Raising a lower bound one Pauli string at a time: 6 electrons in 8 orbitals of the molecule [NH]=[GaH]

The molecule GaH₂N (SMILES [NH]=[GaH]). It lies in the xy plane. Bond lengths in Å: N–Ga 1.74. We keep 6 electrons in 8 localized RHF/def2-SVP orbitals, and freeze the other 34. Filled in the mean field: 1 = σ(N–Ga), 2 = sp(N), 3 = πz(N–Ga). Empty: 4 = p(Ga), 5 = πz*(N–Ga), 6 = σ*(N–Ga), 7 = outer σ(N–Ga), 8 = outer πz(N–Ga). Outer orbitals lie beyond the valence shells.

We keep only the states in which each of the orbital pairs (1, 6), (2, 7) and (3, 5) holds one up and one down electron. Orbitals 4 and 8 stay empty. Each electron is then a qubit, which is 0 in the first orbital of its pair and 1 in the second. Qubits 1, 2 and 3 are the pairs' up electrons, and 4, 5 and 6 their down electrons. Leaving out states can only raise the energy, so a lower bound for these qubits is not one for the whole active space. In Pauli strings, with rounded coefficients in millihartree and without its constant or any very small terms, H is defined as the average of this sum and its image under the exchange of qubits 1 ↔ 4, 2 ↔ 5 and 3 ↔ 6:
−216 X1 − 770 Z1 + 126 X2 − 1176 Z2 − 172 X3 − 326 Z3 − 100 X1X2 + 19 X1Z2 + 6 Y1Y2 + 110 X1X3 + 70 X1Z3 − 13 Y1Y3 + 8 Z1X3 − 3 Z1Z3 + 118 X1X4 + 16 X1Z4 + 13 Z1Z4 − 118 X1X5 + 30 X1Z5 + 6 Z1Z5 + 160 X1X6 + 81 X1Z6 + 12 Z1X6 + 15 Z1Z6 − 93 X2X3 − 44 X2Z3 + 4 Y2Y3 + 11 Z2X3 + 9 Z2Z3 + 115 X2X5 − 39 X2Z5 + 15 Z2Z5 − 114 X2X6 − 43 X2Z6 + 38 Z2X6 + 22 Z2Z6 + 93 X3X6 + 102 X3Z6 + 35 Z3Z6

E₀ is the lowest eigenvalue of this H. Its energy is linear in the moments, the expectation values of Pauli strings. As H is real, we can take the state to be real, so that strings with an odd number of Y's have moment zero. We also average the state over the exchange, so that a string and its image have the same moment. Minimizing ⟨H⟩ over all values of the moments that meet a chosen set of necessary conditions is a semidefinite program, and gives a lower bound (the moment or sum-of-squares hierarchy, or bootstrap).

The conditions that we impose are:
- Box bounds: every moment is within ±1.
- The square O†O has ⟨O†O⟩ ≥ 0 for every real combination O of the operators in a chosen basis, so that their moment matrix ⟨A†B⟩ is positive semidefinite. The basis can hold 1 and any string on one or two qubits, times i if it has an odd number of Y's. Products follow from X² = Y² = Z² = 1, XY = iZ, YZ = iX and ZX = iY. A moment enters the program when it first appears in H or in a condition, so a larger basis can bring new unknowns. So we test a candidate on the known part of its matrix, leaving out the operators whose products with it are new moments.

This H is small enough to diagonalize, so we do that first. To make a trial state, we take the main kets of the exact lowest state, and optimize and round their amplitudes. This trial state, which we don't normalize, gives an upper bound. Its kets give the qubits in order, with Z = 1 on 0 and Z = −1 on 1.
ψ = 200|000000⟩ − 32|001001⟩ − 14|001000⟩ − 14|000001⟩ − 13|100100⟩ − 13|001100⟩ − 13|100001⟩ − 9|010010⟩ − 7|101000⟩ − 7|000101⟩ + 6|001010⟩ + 6|010001⟩ + 4|110000⟩ + 4|011000⟩ + 4|010100⟩ + 4|100010⟩ + 4|000110⟩ + 4|000011⟩ − 3|101001⟩ − 3|001101⟩ + 3|101101⟩ + 2|100000⟩ + 2|000100⟩ + 2|011011⟩ + |110110⟩ − |111001⟩ − |011101⟩ − |101011⟩ − |001111⟩
Its energy is U ≈ −2212.195, and its correlation energy, counted from its first ket, is 52. By the gap we mean U minus the lower bound, and by a gain or loss a rise or fall of the lower bound. We also use E₀ to judge our progress and decide when to stop.

We start with these operators in the basis:
Basis: 1, X1, Z1, X2, Z2, X3, Z3, X4, Z4, X5, Z5, X6, Z6
The bound is then −2609.

At each step we look for single operators or small groups that would rule out the current minimizer, and shortlist them, mainly by cheap estimates that use ψ. We try each candidate by solving again, and keep the one that raises the bound most per operator. Those that we show or work through are picked afterwards: the winner, and a sample that favours large gains and violations. Choices are made before rounding, and ties or very near ties are broken arbitrarily. Gains, losses and computed bounds follow from the rounded gaps, so a very small gain or loss shows as zero. Moments, matrix entries, weights and other diagnostics are each rounded from unrounded values, so they can disagree in the last digits, or show as zero when small. Numbers are computed in floating point unless they are called proved. Proved bounds are rounded outwards, and the windows between them come from the printed numbers, as do percentages. By the minimizer we mean the optimal moments, taken near their analytic centre if they aren't unique.

The dual solution is a certificate: it writes ⟨H⟩ as the bound plus nonnegative terms, such as weighted squares. A term's slack is its value in ψ, so the slacks add up to the gap and show where the bound, or ψ, falls short. In a tight certificate, an operator's square can therefore have a large weight only if the operator nearly annihilates ψ. A certificate's split into squares isn't unique, so squares that we quote in different places can come from different splits. If a square averages to −v at the minimizer, forcing it up to zero should raise the bound by about kv²/2, where k is its stiffness. A new operator often gains more than that, since it allows other squares too. One extra solve gives the stiffness of every square: 1/k = gᵀ(∇²Φ)⁻¹g, where g is the gradient of that average with respect to the independent moments, and Φ = −μ Σ log det is the interior-point solver's barrier, summed over the blocks and scalar inequalities, at the central path's point with μ = gap/200. These estimates can be a poor guide, so we leave them out at steps where box bounds account for much of the gap, and out of a step's table, or its set of worked examples, if that has an estimate far above the gap.

Step 1. The gap is 397. We try 34 candidates, and show 13.
Terms with most slack, taking at most one from each block: the square of X1 + X4 − 0.92 X2 − 0.97 + … with weight 48 has 162.
(a) The minimizer has ⟨X1X2⟩ = −1.00 (0.03 in ψ; coefficient −100 in ⟨H⟩, counting every term with this moment), ⟨Y1Y2⟩ = −1 (−0.05 in ψ; coefficient 6 in ⟨H⟩) and ⟨Z1Z2⟩ = 1.00. For O = Z4 − Z5 − iX4Y5,
⟨O†O⟩ = 3 − 2⟨Z1Z2⟩ + 2⟨Y1Y2⟩ + 2⟨X1X2⟩ = 3.00 − 2.00 − 2.00 − 2.00 = −3.00, against 1.0 in ψ.
Adding iX4Y5 would give the enlarged matrix the lowest eigenvalue −1.0, whose eigenvector's square has stiffness 49, which suggests a gain of 25. It gains 40.
(b) The minimizer has ⟨X1X5⟩ = 1 (0.03 in ψ; coefficient −118 in ⟨H⟩) and ⟨Z1⟩ = 1.00. For O = X1 + 0.7 iY1 − 0.7 X5,
⟨O†O⟩ = 1.98 − 1.4⟨Z1⟩ − 1.4⟨X1X5⟩ = 1.98 − 1.40 − 1.40 = −0.82, against 0.57 in ψ.
Adding iY1 would give eigenvalue −0.55 and stiffness 740, so we expect 112. It gains 172.
Gains from other candidates: iY1 and iY3 → 269; iY4 → 172; iY4 and iY6 → 269; iY1Z2 → 153; X1Z4 → 81; iY1Z5 → 140; iY1X6 → 62; X2X5 → 92; iX3Y4 → 62; iY4Z5 → 153; iZ4Y5 → 127.
We keep iY1. To see why iY1 and X1 go together, note that iY1|000000⟩ = −X1|000000⟩. So this ket of ψ is annihilated by iY1 + X1. Its square averages to 0.042 in ψ, against 1.0 for iY1 alone. The new certificate has iY1 in the square of X1 + 0.97 iY1 + 0.2 X6 − 0.33 + …, with weight 357.

Step 2. The gap is 225.1. We try 32 candidates, and show 8.
Terms with most slack: the square of X5 + 0.98 X2 − 0.65 X6 + 0.63 + … with weight 56 has 114.
(a) The minimizer has ⟨X2X5⟩ = −1.00 (−0.08 in ψ; coefficient 115 in ⟨H⟩) and ⟨Z2⟩ = 1.00. For O = X5 + 0.7 X2 + 0.7 iY5,
⟨O†O⟩ = 1.98 + 1.4⟨X2X5⟩ − 1.4⟨Z2⟩ = 1.98 − 1.40 − 1.40 = −0.82, against 0.47 in ψ.
Adding iY5 would bring in the new moment ⟨Y1Y5⟩, and give eigenvalue −0.51 and stiffness 680, so we expect 88. It gains 123.0.
(b) The minimizer has ⟨Y1Y2⟩ = −1 (−0.05 in ψ; coefficient 6 in ⟨H⟩), ⟨X1X2⟩ = −0.13 and ⟨Z1Z2⟩ = 0.98. For O = iZ1Y2 + 0.7 X1 + 0.7 X2,
⟨O†O⟩ = 1.98 + 1.4⟨Y1Y2⟩ − 1.4⟨Z1Z2⟩ + 0.98⟨X1X2⟩ = 1.98 − 1.40 − 1.37 − 0.13 = −0.92, against 0.58 in ψ.
Adding iZ1Y2 would give eigenvalue −0.80 and stiffness 120, so we expect 38. It gains 94.8.
Gains from other candidates: iY2X3 → 27.0; iZ2Y3 → 82.1; Z2X5 → 87.9; X3X6 → 47.0; iY4X5, iX4Y6 and iY4X6 → 40.0; iZ4Y5 → 94.8.
We keep iY5. Note that iY5|000000⟩ = −X5|000000⟩. So this ket of ψ is annihilated by iY5 + X5. Its square averages to 0.016 in ψ, against 1.0 for iY5 alone. The new certificate has iY5 in the square of X5 + 0.99 iY5 − 0.19 Z5 + 0.26 + …, with weight 445.

Step 3. The gap is 102.1. We try 30 candidates, and show 11.
Terms with most slack: the square of X6 + 0.98 X3 + 0.58 Z6 − 0.88 + … with weight 41 has 60.
(a) The minimizer has ⟨Y2Y3⟩ = −1 (−0.05 in ψ; coefficient 4 in ⟨H⟩) and ⟨Z2⟩ = 0.99. For O = iY5 + 0.7 X5 + 0.7 iY6,
⟨O†O⟩ = 1.98 − 1.4⟨Z2⟩ + 1.4⟨Y2Y3⟩ = 1.98 − 1.39 − 1.40 = −0.81, against 0.52 in ψ.
Adding iY6 would bring in the new moment ⟨Y1Y6⟩, and give eigenvalue −0.73 and stiffness 110, so we expect 29. It gains 72.8.
(b) The minimizer has ⟨Y1Y3⟩ = 1 (0.09 in ψ; coefficient −13 in ⟨H⟩), ⟨Z1⟩ = 0.98, ⟨Z3⟩ = 0.98 and ⟨X1X3⟩ = 0.08. For O = iY1 − iY3 + 0.6 X1 − 0.6 X3,
⟨O†O⟩ = 2.72 − 2⟨Y1Y3⟩ − 1.2⟨Z1⟩ − 1.2⟨Z3⟩ − 0.72⟨X1X3⟩ = 2.72 − 2.00 − 1.18 − 1.18 − 0.06 = −1.70, against 0.27 in ψ.
Adding iY3 would bring in the new moment ⟨Y2Y6⟩, and give eigenvalue −0.74 and stiffness 980, so we expect 268, except that a gain can't exceed the gap. It gains 80.9.
Gains from other candidates: iZ1Y2 → 5.7; iZ1Y3 → 65.0; iZ1Y4 and iZ1Y6 → 60.0; X3X6 → 44.1; X3Z6 → 59.2; iY3X6 → 53.0; iY4Z5 → 5.9; iZ4Y5 → 5.0; iZ5Y6 → 62.4.
We keep iY3. Note that iY3|000000⟩ = −X3|000000⟩. So this ket of ψ is annihilated by iY3 + X3. Its square averages to 0.14 in ψ, against 1.0 for iY3 alone. The new certificate has iY3 in the square of X3 + 0.91 iY3 + 0.45 Z3 − 0.75 + …, with weight 86.

In tables, O combines the new operators, and perhaps some already in the basis, so that its square has a negative average at the minimizer.

Step 4. The gap is 21.22. We try 30 candidates, and show 6.
The off-diagonal moments that lower the minimizer's energy most, relative to ψ, are ⟨X3X6⟩ = −0.44 (−0.29 in ψ; coefficient 93 in ⟨H⟩), ⟨X3⟩ = −0.06 (−0.11 in ψ; coefficient −172 in ⟨H⟩), ⟨Y1Y2⟩ = −1 (−0.05 in ψ; coefficient 6 in ⟨H⟩) and ⟨Y2Y3⟩ = −1 (−0.05 in ψ; coefficient 4 in ⟨H⟩).
add | O | ⟨O†O⟩ | in ψ | gain
iY2 | iY2 + 0.6 iY1 + 0.6 X2 + 0.6 iY3 | −1.4 | 0.83 | 9.48
X1Z2, Z1X2 | X1Z2 − 0.7 X1 + 0.7 Z1X2 | −0.81 | 0.52 | 5.88
iX4Y5 | Z4 − 0.7 Z5 − 0.7 iX4Y5 | −0.79 | 0.58 | 5.73
iY4Z5 | X5 + 0.7 iY5 + 0.7 iY4Z5 | −0.81 | 0.52 | 6.15
iZ4Y5 | iZ4Y5 + 0.7 X4 + 0.7 X5 | −0.79 | 0.58 | 5.28
Y5Y6 | Z5 − Y5Y6 − 1.4 | −1.6 | 1.0 | 3.71
We keep iY2. Note that iY2|000000⟩ = −X2|000000⟩. So this ket of ψ is annihilated by iY2 + X2. Its square averages to 0.016 in ψ, against 1.0 for iY2 alone. The new certificate has iY2 in the square of X2 + 0.99 iY2 + 0.11 X5 + 0.09 + …, with weight 262.

Step 5. The gap is 11.74. We try 29 candidates, and show 10.
Terms with most slack: the square of X3 + 0.87 iY3 + 0.59 Z3 − 1.15 + … with weight 70 has 7.0.
(a) The minimizer has ⟨X3X6⟩ = −0.44 (−0.29 in ψ; coefficient 93 in ⟨H⟩) and ⟨Z1Z3⟩ = 0.962 (0.91 in ψ). For O = X6 + 0.9 iZ4Y6 + 0.4 X3,
⟨O†O⟩ = 1.97 − 1.8⟨Z1Z3⟩ + 0.8⟨X3X6⟩ = 1.970 − 1.732 − 0.352 = −0.114, against 0.10 in ψ.
Adding iZ4Y6 would bring in 4 new moments, and give eigenvalue −0.071 and stiffness 2400, so we expect 6.0. It gains 1.52.
(b) The minimizer has ⟨Z3Z6⟩ = 0.54 (0.96 in ψ) and ⟨Z3⟩ = 0.88. For O = Z3 + Z6 − 0.7 X3X6 − 1.9,
⟨O†O⟩ = 6.1 + 2⟨Z3Z6⟩ − 7.6⟨Z3⟩ + 2.66⟨X3X6⟩ = 6.10 + 1.08 − 6.69 − 1.17 = −0.68, against 0.20 in ψ.
Adding X3X6 would bring in 4 new moments, and give eigenvalue −0.11 and stiffness 1200, so we expect 7.3. It gains 6.72.
Gains from other candidates: X1Z3 → 0.94; iZ1Y3 → 1.82; iY1Z6 → 0.85; Z1X6 and Z3X6 → 1.40; Z1Z6 → 1.89; Z3Z4 → 1.89; X3Z6 → 6.42; Z3Z6 → 3.35.
We keep X3X6.

Step 6. The gap is 5.02. We try 30 candidates, and show 8.
Terms with most slack: the square of X1 + 0.88 iY1 + 0.6 X3 − 1.47 + … with weight 83 has 1.9.
Off the diagonal, the energy is lowered most by ⟨X1X6⟩ = −0.133 (−0.108 in ψ; coefficient 160 in ⟨H⟩), ⟨X1X4⟩ = −0.135 (−0.117 in ψ; coefficient 118 in ⟨H⟩) and ⟨X3X6⟩ = −0.302 (−0.286 in ψ; coefficient 93 in ⟨H⟩).
add | lowest eigenvector of the enlarged matrix | eigenvalue −v | eigenvector's square in ψ | k | kv²/2 | gain
Z1Z4 | 0.5 Z1 + 0.5 Z4 − 0.5 Z1Z4 − 0.5 + … | −0.052 | 0.017 | 2500 | 3.4 | 0.80
Z1Z5 | 0.5 Z1 + 0.5 Z5 − 0.5 Z1Z5 − 0.5 | −0.027 | 0.0017 | 1500 | 0.55 | 0.28
X1X6 | 0.4 Z6 + 0.4 Z1 − 0.1 X1X6 − 0.8 + … | −0.012 | 0.012 | 21000 | 1.5 | 0.74
iX3Y4 | 0.8 Z4 − 0.4 Z6 − 0.3 Z5 + 0.1 iX3Y4 + … | −0.011 | 0.024 | 9000 | 0.54 | 0.33
X3Z4 | 0.8 X3 + 0.4 iY3 − 0.3 X3Z4 + 0.2 + … | −0.016 | 0.0094 | 15000 | 1.9 | 1.05
Z3Z4 | 0.5 Z4 − 0.5 Z3Z4 + 0.5 Z3 − 0.5 + … | −0.051 | 0.018 | 730 | 0.95 | 0.71
iY3Z5 | 0.8 iY3 + 0.4 X3 − 0.4 iY3Z5 + 0.2 X6 + … | −0.016 | 0.0031 | 7300 | 0.93 | 0.62
X3Z6 | 0.8 X3 + 0.4 iY3 − 0.3 X3Z6 + 0.3 + … | −0.0035 | 0.017 | 31000 | 0.19 | 0.18
We keep X3Z4. The new certificate has X3Z4 in the square of X3 + 0.73 iY3 + 0.25 X6 − 0.23 X3Z4 + …, with weight 59.

Step 7. The gap is 3.97. We try 30 candidates, and show 7.
The minimizer has ⟨Z1Z4⟩ = 0.900 (0.97 in ψ), ⟨Z1⟩ = 0.974 and ⟨X1X4⟩ = −0.14. For O = X1 + 0.5 iY1 − 0.5 X1Z4 + 0.1 X4,
⟨O†O⟩ = 1.51 − 2⟨Z1⟩ + 0.2⟨X1X4⟩ + 0.5⟨Z1Z4⟩ = 1.5100 − 1.9480 − 0.0280 + 0.4500 = −0.0160, against 0.016 in ψ.
Adding X1Z4 would bring in 8 new moments, and give eigenvalue −0.016 and stiffness 11000, so we expect 1.4. It gains 0.57.
Gains from other candidates: Z1Z4 → 0.48; X2Z5 → 0.14; Z2X6 → 0.11; Z2Z6 → 0.26; Z3X5 → 0.25; Z5X6 → 0.11.
We keep X1Z4. The new certificate has X1Z4 in the square of X1 + 0.83 iY1 − 0.31 iY3 − 0.19 X1Z4 + …, with weight 36.

Step 8. The gap is 3.40. We try 30 candidates, and show 13.
Terms with most slack: the square of X1 + 0.89 iY1 − 0.49 X2 − 0.76 + … with weight 179 has 1.3.
The minimizer has ⟨Z2Z5⟩ = 0.970 (0.992 in ψ), ⟨Z2⟩ = 0.9901, ⟨X2X5⟩ = −0.096 and ⟨Y2Y5⟩ = 0.105. For O = Z5 + 0.9 Z2 + 0.2 iY2X5 − 1.9,
⟨O†O⟩ = 5.46 + 1.8⟨Z2Z5⟩ − 0.4⟨Y2Y5⟩ − 7.22⟨Z2⟩ + 0.36⟨X2X5⟩ = 5.460 + 1.746 − 0.042 − 7.149 − 0.035 = −0.020, against 0.016 in ψ.
Adding iY2X5 would bring in the new moments ⟨Y1Y2X5⟩ and ⟨Y2Y3X5⟩, and give eigenvalue −0.010 and stiffness 5400, so we expect 0.27. It gains 0.42.
Gains from other candidates: iY6 → 0.20; Z1Z6 → 0.17; iX2Y5 → 0.41; iZ2Y5 → 0.21; iY2Z6 → 0.34; Z2Z6 → 0.27; iY3Z5 → 0.36; Z3X5 and iZ3Y5 → 0.36; Z3Z5 → 0.29; iX3Y6 → 0.36; iY3X6 → 0.38; Z4X6 → 0.20.
We keep iY2X5.

Step 9. The gap is 2.982. We try 29 candidates, and show 7.
Off the diagonal, the energy is lowered most by ⟨X1X6⟩ = −0.120 (−0.108 in ψ; coefficient 160 in ⟨H⟩), ⟨X3X6⟩ = −0.302 (−0.286 in ψ; coefficient 93 in ⟨H⟩), ⟨X1X4⟩ = −0.128 (−0.117 in ψ; coefficient 118 in ⟨H⟩) and ⟨X1X5⟩ = 0.040 (0.031 in ψ; coefficient −118 in ⟨H⟩).
add | eigenvector | −v | in ψ | k | kv²/2 | gain
iY4 | 0.5 iY4 + 0.5 X4 + 0.4 X3Z4 + 0.3 X1Z4 + … | −0.0079 | 0.015 | 4900 | 0.15 | 0.384
iY6 | 0.6 X6 + 0.5 iY6 + 0.5 X3Z4 + 0.3 X1Z4 + … | −0.053 | 0.014 | 140 | 0.20 | 0.207
iZ1Y3 | 0.7 iY3 + 0.4 X3 − 0.3 iZ1Y3 + 0.2 X3X6 + … | −0.0077 | 0.013 | 3800 | 0.11 | 0.320
iY3Z5 | 0.8 iY3 + 0.4 X3 − 0.4 iY3Z5 + 0.2 X6 + … | −0.010 | 0.0024 | 8200 | 0.41 | 0.308
iZ3Y5 | 0.7 iY5 + 0.6 X5 − 0.2 X3 − 0.1 iZ3Y5 + … | −0.0042 | 0.0027 | 27000 | 0.24 | 0.305
Z4X6 | 0.5 X3 + 0.5 Z4X6 − 0.4 X6 − 0.3 X3Z4 + … | −0.084 | 0.016 | 40 | 0.14 | 0.206
iZ5Y6 | 0.5 X6 + 0.5 X3Z4 + 0.5 iZ5Y6 + 0.3 X1Z4 + … | −0.045 | 0.020 | 130 | 0.13 | 0.127
We keep iY4. Note that iY4|000000⟩ = −X4|000000⟩. So this ket of ψ is annihilated by iY4 + X4. Its square averages to 0.042 in ψ, against 1.0 for iY4 alone. The new certificate has iY4 in the square of X4 + 0.99 iY4 + 0.09 X3Z4 − 0.21 + …, with weight 246, and its cross terms with iY4 supply 42 of the coefficient 160 of ⟨X1X6⟩ in ⟨H⟩.

Step 10. The gap is 2.598. We try 29 candidates, and show 7.
add | eigenvector | −v | in ψ | k | kv²/2 | gain
iX3Y4 | 0.6 Z3 + 0.4 Z6 + 0.09 iX3Y4 − 0.6 + … | −0.0049 | 0.013 | 23000 | 0.28 | 0.473
Z3Z4 | 0.6 X1 − 0.5 Z3Z4 − 0.4 X1Z4 + 0.4 Z3 + … | −0.033 | 0.014 | 50 | 0.027 | 0.024
X3Z5 | 0.7 X3 + 0.4 iY3 − 0.3 X3Z5 + 0.3 iY5 + … | −0.0027 | 0.0032 | 26000 | 0.095 | 0.228
iY3Z5 | 0.8 iY3 + 0.5 X3 − 0.4 iY3Z5 + 0.2 X6 + … | −0.010 | 0.0025 | 7700 | 0.39 | 0.299
iX3Y6 | 0.5 X3X6 + 0.5 iX3Y6 + 0.4 Z2 − 0.3 X1Z4 + … | −0.035 | 0.019 | 97 | 0.059 | 0.114
X3Z6 | 0.8 X3 + 0.5 iY3 − 0.3 X3Z6 + 0.3 X6 + … | −0.0060 | 0.0079 | 18000 | 0.32 | 0.291
iY3X6 | 0.5 X3X6 + 0.5 iY3X6 − 0.3 X1Z4 + 0.3 X1 + … | −0.035 | 0.018 | 100 | 0.061 | 0.153
We keep iX3Y4.

Step 11. The gap is 2.125. We try 29 candidates, and show 9.
Off the diagonal, the energy is lowered most by ⟨X3X6⟩ = −0.302 (−0.286 in ψ; coefficient 93 in ⟨H⟩), ⟨X1X5⟩ = 0.040 (0.031 in ψ; coefficient −118 in ⟨H⟩), ⟨X1X4⟩ = −0.124 (−0.117 in ψ; coefficient 118 in ⟨H⟩) and ⟨X2X6⟩ = 0.053 (0.047 in ψ; coefficient −114 in ⟨H⟩).
add | eigenvector | −v | in ψ | k | kv²/2 | gain
Z2Z4 | 0.5 Z2Z4 − 0.5 Z2 − 0.4 Z4 + 0.4 + … | −0.011 | 0.0028 | 1800 | 0.11 | 0.081
X2Z6 | 0.7 X2 + 0.6 iY2 − 0.1 X2Z6 + 0.08 + … | −0.0024 | 0.0023 | 41000 | 0.12 | 0.207
X2Z6, iY2Z6 | 0.5 iY2Z6 + 0.5 X2Z6 − 0.5 iY2 − 0.5 X2 + … | −0.029 | 0.0006 | 910 | 0.38 | 0.275
iY2Z6 | 0.7 iY2 + 0.6 X2 + 0.1 Z2 − 0.1 iY2Z6 + … | −0.0032 | 0.0024 | 28000 | 0.14 | 0.273
iY3Z5 | 0.8 iY3 + 0.5 X3 − 0.4 iY3Z5 + 0.2 X6 + … | −0.0089 | 0.0025 | 7400 | 0.29 | 0.294
iZ3Y5 | 0.7 iY5 + 0.6 X5 − 0.2 X3 − 0.1 iZ3Y5 + … | −0.0033 | 0.0026 | 28000 | 0.15 | 0.287
Z3Z5 | 0.6 Z5 − 0.5 Z3Z5 + 0.4 Z3 − 0.4 + … | −0.028 | 0.0057 | 760 | 0.30 | 0.210
iX3Y6 | 0.5 X3X6 + 0.5 iX3Y6 + 0.3 Z5 − 0.3 X1Z4 + … | −0.044 | 0.015 | 76 | 0.074 | 0.170
iY3X6 | 0.5 X3X6 + 0.5 iY3X6 + 0.3 Z2 − 0.3 + … | −0.038 | 0.019 | 81 | 0.058 | 0.157
We keep iY3Z5. The new certificate has iY3Z5 in the square of X5 + 0.97 iY5 − 0.24 iY3 + 0.09 iY3Z5 + …, with weight 366.

Step 12. The gap is 1.831. We try 29 candidates, and show 9.
Terms with most slack: the square of X5 + 0.93 iY5 − 0.54 X4 − 0.5 X1 + … with weight 254 has 0.78.
add | eigenvector | −v | in ψ | k | kv²/2 | gain
iY1X3, Z1X4, iX3Y6 | 0.5 iX3Y6 + 0.5 X3X6 + 0.3 X1 − 0.3 X1Z4 + … | −0.034 | 0.010 | 18 | 0.010 | 0.359
iY2Z5 | 0.8 iY2 + 0.5 X2 − 0.3 iY2Z5 + 0.1 X5 + … | −0.0024 | 0.00075 | 130000 | 0.37 | 0.168
Z2X5, iZ2Y5 | 0.5 iY5 − 0.5 iZ2Y5 + 0.5 X5 − 0.5 Z2X5 + … | −0.0090 | 0.00023 | 14000 | 0.57 | 0.167
iZ2Y5 | 0.8 iY5 + 0.5 X5 − 0.3 iZ2Y5 + 0.1 X2 + … | −0.0023 | 0.00079 | 170000 | 0.45 | 0.166
Z2Z5 | 0.5 Z5 − 0.5 Z2Z5 + 0.5 Z2 − 0.5 + … | −0.0090 | 0.00023 | 16000 | 0.65 | 0.159
X3Z5 | 0.6 X3Z5 + 0.4 iY3Z5 − 0.4 Z5 + 0.3 Z4 + … | −0.0076 | 0.0074 | 1100 | 0.032 | 0.039
iX3Y6 | 0.5 iX3Y6 + 0.5 X1 − 0.5 X1Z4 + 0.4 X3X6 + … | −0.022 | 0.012 | 35 | 0.008 | 0.054
iY4X6 | 0.4 Z3 + 0.4 Z6 + 0.09 iY4X6 − 0.4 + … | −0.0061 | 0.011 | 1900 | 0.035 | 0.152
Z4Z6 | 0.6 X1 − 0.5 Z4Z6 − 0.4 X1Z4 + 0.3 Z6 + … | −0.018 | 0.011 | 58 | 0.009 | 0.013
We keep iY2Z5. The new certificate has iY2Z5 in the square of X5 + 0.97 iY5 + 0.21 iY2 − 0.1 iY2Z5 + …, with weight 450.

Step 13. The gap is 1.663. We try 29 candidates, and show 7.
add | eigenvector | −v | in ψ | k | kv²/2 | gain
Z1Z3 | 0.6 X4 + 0.5 iY4 − 0.5 Z1Z3 + 0.3 Z1 + … | −0.013 | 0.0062 | 180 | 0.015 | 0.019
iY1Z4 | 0.6 X1Z4 + 0.6 iY1Z4 − 0.3 X1 − 0.3 iY1 + … | −0.0081 | 0.0032 | 450 | 0.015 | 0.232
iY2X3 | 0.6 Z3 − 0.5 Z5 − 0.03 iY2X3 − 0.4 + … | −0.0011 | 0.0088 | 40000 | 0.024 | 0.055
iY3Z4 | 0.5 X3Z4 + 0.5 iY3Z4 − 0.4 X3 + 0.3 Z5 + … | −0.012 | 0.0054 | 510 | 0.037 | 0.143
iX3Y6 | 0.5 iX3Y6 + 0.5 X1 − 0.5 X1Z4 + 0.4 X3X6 + … | −0.022 | 0.012 | 40 | 0.010 | 0.039
X3Z6 | 0.7 X3 + 0.5 iY3 − 0.2 X3Z6 − 0.2 + … | −0.0019 | 0.0031 | 93000 | 0.17 | 0.136
iY4X6 | 0.4 Z6 + 0.4 Z3 − 0.4 Z1 + 0.09 iY4X6 + … | −0.0069 | 0.011 | 850 | 0.020 | 0.141
We keep iY1Z4.

Step 14. The gap is 1.431. We try 29 candidates, and show 10.
Off the diagonal, the energy is lowered most by ⟨X3X6⟩ = −0.300 (−0.286 in ψ; coefficient 93 in ⟨H⟩), ⟨X1X5⟩ = 0.039 (0.031 in ψ; coefficient −118 in ⟨H⟩), ⟨X2⟩ = −0.010 (−0.006 in ψ; coefficient 126 in ⟨H⟩) and ⟨X1X4⟩ = −0.121 (−0.117 in ψ; coefficient 118 in ⟨H⟩).
add | eigenvector | −v | in ψ | k | kv²/2 | gain
X1X3, iY1X3 | 0.5 iY1X3 + 0.5 X1X3 + 0.5 iY1Z4 + 0.5 X1Z4 + … | −0.019 | 0.0014 | 78 | 0.014 | 0.120
iZ1Y5 | 0.7 iY5 + 0.6 X5 − 0.2 Z5 − 0.2 iZ1Y5 + … | −0.0013 | 0.0014 | 12000 | 0.010 | 0.012
iY2X3 | 0.6 Z3 − 0.4 Z5 − 0.03 iY2X3 − 0.5 + … | −0.0011 | 0.0090 | 43000 | 0.026 | 0.053
Z2Z4 | 0.5 Z2Z4 − 0.5 Z2 − 0.5 Z4 + 0.5 + … | −0.0083 | 0.0018 | 450 | 0.016 | 0.008
X2X5 | 0.7 iY2X5 + 0.7 X2X5 + 0.2 Z5 − 0.2 + … | −0.012 | 0.016 | 51 | 0.004 | 0.027
Y2Y5 | 0.7 iY2X5 − 0.7 Y2Y5 − 0.2 Z2 + 0.1 Z5 + … | −0.012 | 0.016 | 51 | 0.004 | 0.028
iY3Z4 | 0.5 iY3Z4 + 0.5 X3Z4 − 0.4 X3 − 0.3 iY3 + … | −0.011 | 0.0046 | 640 | 0.039 | 0.069
iZ3Y4 | 0.7 X3 − 0.4 X3Z4 + 0.3 iY4 − 0.2 iZ3Y4 + … | −0.0042 | 0.0044 | 2400 | 0.021 | 0.165
X3Z6 | 0.7 X3 + 0.5 iY3 − 0.2 X3Z6 − 0.3 + … | −0.0018 | 0.0030 | 87000 | 0.14 | 0.124
iY4X6 | 0.5 Z3 − 0.4 Z1 + 0.09 iY4X6 − 0.4 + … | −0.0060 | 0.010 | 8800 | 0.16 | 0.146
We keep iZ3Y4.

Step 15. The gap is 1.266. We try 29 candidates, and show 8.
add | eigenvector | −v | in ψ | k | kv²/2 | gain
iY1X3 | 0.6 Z3 − 0.3 X3X6 + 0.04 iY1X3 − 0.5 + … | −0.0013 | 0.0091 | 56000 | 0.047 | 0.075
iY1Z5 | 0.8 iY1 + 0.5 X1 − 0.3 iY1Z5 − 0.1 iY2Z5 + … | −0.0026 | 0.0012 | 5700 | 0.019 | 0.019
Z1Z5 | 0.5 Z1 − 0.5 Z1Z5 + 0.5 Z5 − 0.5 + … | −0.0090 | 0.0017 | 500 | 0.020 | 0.010
X3X4 | 0.6 iX3Y4 + 0.5 X3X4 − 0.3 X1 − 0.3 X1Z4 + … | −0.018 | 0.014 | 27 | 0.004 | 0.006
X3X4, X4X6, iY4X6 | 0.4 X4X6 + 0.4 iY4X6 + 0.4 X3X4 + 0.4 iX3Y4 + … | −0.027 | 0.0061 | 17 | 0.006 | 0.235
iX3Y6 | 0.5 iX3Y6 + 0.5 X3X6 + 0.4 iY1 + 0.3 X1Z4 + … | −0.014 | 0.012 | 130 | 0.013 | 0.020
X3Z6 | 0.5 iY3 + 0.5 X3 + 0.3 Z6 − 0.3 X3Z6 + … | −0.0044 | 0.0055 | 2100 | 0.020 | 0.158
iY4X6 | 0.4 Z3 + 0.4 Z6 + 0.09 iY4X6 − 0.4 + … | −0.0062 | 0.0058 | 4800 | 0.092 | 0.197
We keep iY4X6.

With 15 operators added, the bound is −2213.264 and the gap is 1.069. We stop here to keep the program small.

Putting every allowed operator into the basis would leave a gap of 0.597.

To see which of the first 14 choices still matter, we take each out of the final basis in turn:
operators | gain when added | loss if removed now
iY1 | 172 | 1.117
iY5 | 123.0 | 0.517
iY3 | 80.9 | 11.60
iY2 | 9.48 | 0.173
X3X6 | 6.72 | 5.51
X3Z4 | 1.05 | 0.001
X1Z4 | 0.57 | 0.003
iY2X5 | 0.42 | 0.007
iY4 | 0.384 | 0.721
iX3Y4 | 0.473 | 0.455
iY3Z5 | 0.294 | 0.441
iY2Z5 | 0.168 | 0.136
iY1Z4 | 0.232 | 0.255
iZ3Y4 | 0.165 | 0.216

The sum-of-squares certificate for the conditions that we chose, rounded to rational numbers and verified in exact arithmetic, proves E₀ ≥ −2213.265. These are some of its main squares:
weight | operator | slack
531 | X5 + 0.98 iY5 + 0.11 X2 + 0.11 + … | 0.35
365 | X4 + 0.96 iY4 + 0.18 X3 − 0.21 + … | 0.25
85 | iY3 + 0.91 X3 + 0.3 Z6 − 0.72 + … | 0.21
38 | iY2 + 0.87 X2 − 0.14 iY2Z5 + 0.15 + … | 0.02
11 | Z3 − 0.76 Z1 + 0.65 Z6 − 1.22 + … | 0.20
5.3 | iY1 + 0.85 X1 − 0.35 iY1Z4 − 0.22 X1Z4 + … | 0.003

With the trial state, we have proved −2213.265 ≤ E₀ ≤ −2212.195, a window of 1.070, or 2.1% of ψ's correlation energy. Our earlier diagonalization gave E₀ ≈ −2212.792, so the lower bound is off by 0.473 and the upper by 0.597.